Exactly solvable pieces for the spin-1 Heisenberg model on a six-coordinated hexagonal net, J = (1, 1/4)

Spins 1 sit on an infinite six-coordinated hexagonal net. Its 3D cell has three sites (A1 to A3), and A2(1,3,0) is A2 shifted by (1,3,0) cells. Each cell's nine bonds form two symmetry classes:
class 1, J₁ = 1: A1–A2, A1–A2(1,3,0), A1–A3(0,0,1), A1–A3(−2,1,1), A2–A3, A2–A3(−3,−2,0) (making separate nets)
class 2, J₂ = 1/4: A1–A1(1,1,0), A2–A2(1,0,0), A3–A3(0,1,0) (making chains)
H = Σ J Sᵢ·Sⱼ counts each bond once, with ħ = 1. Bound the ground-state energy per site, e.

Decimal bounds are rounded outwards (lower ones down, upper ones up). Gaps and percentages come from the printed numbers.

Let cₖ be the mean of ⟨S·S⟩ over class k. The classes have 2 and 1 bonds per site, so e = 2c₁ + (1/4)c₂. An operator inequality on a small piece, averaged over its symmetry copies, constrains c₁ and c₂ in any state. Minimizing e under such constraints gives a lower bound. A piece's sites are numbered as listed, and a sum of spins shares its letter with its quantum number.

Single bonds allow −2 ≤ c₁, c₂ ≤ 1, so e ≥ −9/2, with the optimum c = (−2, −2).

Stars.
(a) On the four-arm star {A1, A2, A3(0,0,1), A2(1,3,0), A3(−2,1,1)}, K = S₂+S₃+S₄+S₅ and T = S₁+K give S₁·K = (1/2)T(T+1) − (1/2)K(K+1) − 1, with minimum −5 at (K, T) = (4, 3) (next −4 at (3, 2), then −3 at (2, 1)). Its four bonds of class 1 give 4c₁ ≥ −5, which the last optimum's −8 violates.
(b) On the six-arm star {A1, A2, A3(0,0,1), A1(1,1,0), A1(−1,−1,0), A2(1,3,0), A3(−2,1,1)}, K = S₂+…+S₇ and T = S₁+K give S₁·K = (1/2)T(T+1) − (1/2)K(K+1) − 1, with minimum −7 at (K, T) = (6, 5) (next −6 at (5, 4), then −5 at (4, 3)). Its bonds 1–2, 1–3, 1–6, 1–7 (class 1) and 1–4, 1–5 (class 2) give 4c₁ + 2c₂ ≥ −7, which the last optimum's −12 violates.
By (a) and (b), e = (3/8)(4c₁) + (1/8)(4c₁ + 2c₂) ≥ −15/8 − 7/8 = −11/4, now at c = (−5/4, −1).

Trial states give upper bounds.
Point the spins in a plane, with A1 at 0°, A2 at 170°, A3 at 350°, and turn them by 255°, 160° and 185° per cell along the three axes. Then c₁ = (1/6)cos 170° + (2/3)cos 175° + (1/6)cos 180° and c₂ = (1/3)cos 55° + (1/3)cos 105° + (1/3)cos 160°, so e ≤ −2.0419.
Put A2 down and A1 and A3 up, reversing with each step along the third axis. Then 6 of 6 and 0 of 3 bonds are antiparallel, so c = (−1, 1) and e ≤ −7/4 = −1.75.
On each antiparallel bond, with i up and j down, now apply exp(−2iθ SˣᵢSʸⱼ), and write s = sin θ, u = cos θ. These gates commute, and a partner of spin S shortens a site's mean spin by u^(2S). Summing 2S over a site's partners gives m = 8. With g = uᵐ⁻¹, a gated bond's ⟨S·S⟩ is multiplied by gᵢgⱼ + s(gᵢ + gⱼ), and any other's by u^(2S) for each partner that its ends don't share:
  c₁ = −u¹⁴ − 2su⁷
  c₂ = u¹⁶
At s = 0.15, c ≈ (−1.12977, 0.83355) and e ≤ −2.0511.

Each row keeps the pieces above it, except in the last column. Gaps run from the exact fractions above to the −2.0511 of the gated state, relative to its magnitude.
pieces added | inequalities kept for these pieces (the strongest for each left side) | e ≥ | gap | e ≥ from these and single bonds
single bonds | 4 | −4.5000 | 119% | −4.5000
stars | 6 | −2.7500 | 34% | −2.7500
Of the inequalities kept in all rows together, four aren't printed above, as no bound in the table needs them.

So −2.7500 ≤ e ≤ −2.0511. The gated state leaves slack 0.4809 in (a) and 4.1480 in (b). Multiplied by 3/8 and 1/8, that is 26% and 74% of the gap of 0.6989. With e ≤ −2.0511, the inequalities above force −1.250 ≤ c₁ ≤ −0.784; c₂ ≥ −1.932.

Varying J₂ alone also uses:
  2c₁ + 2c₂ ≥ −5, from equal weights on the four-arm star {A1, A2, A3(0,0,1), A1(1,1,0), A1(−1,−1,0)}
The bound is then a broken line:
J₂ | optimal c | e ≥
0 to 1 | (−5/4, −1) | −5/2 − J₂
1 to 2 | (−1, −3/2) | −2 − (3/2)J₂